CH₃ torsion in 4-methyloxetan-2-one: the A–E splitting

The CH₃ group of 4-methyloxetan-2-one (SMILES CC1CC(=O)O1) turns about its C–C bond. In cm⁻¹, on 2π-periodic functions,

H = −5.48 d²/dφ² + V, V = 1267(1 − cos 3φ)/2 + 3(1 − cos 6φ)/2.

V was fitted to MP2/def2-TZVP energies along a relaxed scan, and F = 5.48 comes from the reduced moment of inertia; the rounded numbers define H.

H mixes the waves exp(imφ) only within a class of m modulo 3. Let E_A and E_E be the lowest levels for m ≡ 0 and m ≡ 1, and bound δ = E_E − E_A. All claims are about this model, not about experiment.

Bounds, including derived ones, are rounded outwards (lower ones down, upper ones up). Widths, ratios and the difference of two Ritz values come from the printed numbers.

With c = cos 3φ, V = 636.5 − 633.5c − 3c² ≥ 0. The positive function exp(bc) has local energy Hψ/ψ = V + 49.32(bc − b²(1 − c²)). At b = 2.4 that is 352.4168 − 515.132c + 281.0832c², least at c = 0.916, so by Barta's inequality both levels are at least 116.40.

In plane waves the diagonal is 5.48m² + 635, and m is coupled to m ± 3 by −316.75 and to m ± 6 by −0.75. For E_E keep the 5 waves m = −5, −2, 1, 4, 7, whose diagonal entries are 772, 656.92, 640.48, 722.68, 903.52. The lowest eigenvector of this block is about (0.277, 0.552, 0.626, 0.439, 0.182), and gives E_E ≤ 138.5.

Since V ≥ 0 and E_E ≤ 138.5, on the omitted waves H − E_E is at least the diagonal matrix 5.48m² − 138.5, which is 212.22 at m = −8, 409.5 at m = 10, 524.58 at m = −11 and 787.62 at m = 13, and larger beyond. Eliminating them (a Schur complement) therefore takes at most Σₘ H_am H_mb/(5.48m² − 138.5) from the block, as a matrix in a and b. The corners lose 316.75²/212.22 + 0.75²/524.58 = 472.77 at m = −5 and 316.75²/409.5 + 0.75²/787.62 = 245.01 at m = 7; the off-diagonal entries beside them lose 1.12 and 0.580, and the diagonal loses 0.00265 at m = −2 and 0.00137 at m = 4. With 33 subtracted from its diagonal, the lowered block has the positive pivots 266.2, 244.4, 194.6, 171.0, 32. So E_E ≥ 33.

Keeping more waves of least |m| in each class gives (fewer than 3 do not bound δ, and are left out):

waves | E_A | E_E | δ | width/final δ | time
3 | ≤ 210.7 | ≤ 215.1 | no bound | – | 2 ms
5 | [81.8, 136.3] | [33, 138.5] | [−104, 57] | 4.1×10⁷ | 20 ms
7 | [120.9, 123.7] | [119.9, 124.2] | [−3.8, 3.3] | 1800000 | 30 ms
9 | [122.29, 122.40] | [122.25, 122.45] | [−0.15, 0.16] | 78000 | 40 ms
11 | [122.3311, 122.3337] | [122.3303, 122.3354] | [−0.0034, 0.0043] | 1900 | 60 ms
13 | [122.331807, 122.331846] | [122.331799, 122.331886] | [−5×10⁻⁵, 8×10⁻⁵] | 33 | 80 ms
15 | [122.33181538, 122.33181575] | [122.33181923, 122.33182016] | [3.4×10⁻⁶, 4.8×10⁻⁶] | 0.35 | 100 ms
17 | [122.3318154490, 122.3318154514] | [122.3318193974, 122.3318194041] | [3.9460×10⁻⁶, 3.9551×10⁻⁶] | 0.0023 | 200 ms
19 | [122.331815449367, 122.331815449378] | [122.331819398425, 122.331819398458] | [3.949047×10⁻⁶, 3.949091×10⁻⁶] | 1.1×10⁻⁵ | 200 ms

With 3 waves the omitted floor, 197.28 at |m| = 6, is not above the rounded upper bound 210.7, so E_A has no Schur bound. Barta's bound misses E_A by 5.9, or 1500000 times δ, and the Schur bound overtakes it with 7 waves. The two levels' brackets separate with 15 waves. The difference of two Ritz values is no bound: with 13 waves it is 4.0×10⁻⁵. For 4-methyloxetan-2-one the splitting is 118.38 to 118.40 kHz, 7.21×10⁻⁷ of the free rotor's value 5.48 cm⁻¹.

Changing one thing at a time:

change | waves | E_A | δ | lower end/3.949047×10⁻⁶
CD₃ (F = 2.85) | 25 | [88.885, 88.886] | [1.323×10⁻⁹, 1.324×10⁻⁹] | 0.000335
CT₃ (F = 1.98) | 29 | [74.323, 74.324] | [4.384×10⁻¹², 4.385×10⁻¹²] | 1.11×10⁻⁶
cos 6φ term dropped | 19 | [121.82, 121.83] | [4.03526×10⁻⁶, 4.03530×10⁻⁶] | 1.02
coefficient 1267 lowered to 1100 | 19 | [113.82, 113.83] | [1.410×10⁻⁵, 1.411×10⁻⁵] | 3.57
coefficient 1267 raised to 1500 | 21 | [133.31, 133.32] | [7.553×10⁻⁷, 7.554×10⁻⁷] | 0.191

Without the term in cos 6φ H is Mathieu's operator with q = 1267/49.32 ≈ 25.6894. The deep-well formula 295.92·√(2/π)·q^(3/4)·exp(−4√q) gives 4.223×10⁻⁶, which is 1.05 times the certified 4.03526×10⁻⁶.

Gaps and ratios use the printed bounds unless stated. Intermediate decimals and uncertified values are each rounded from full precision. The final splitting is the row with 19 waves.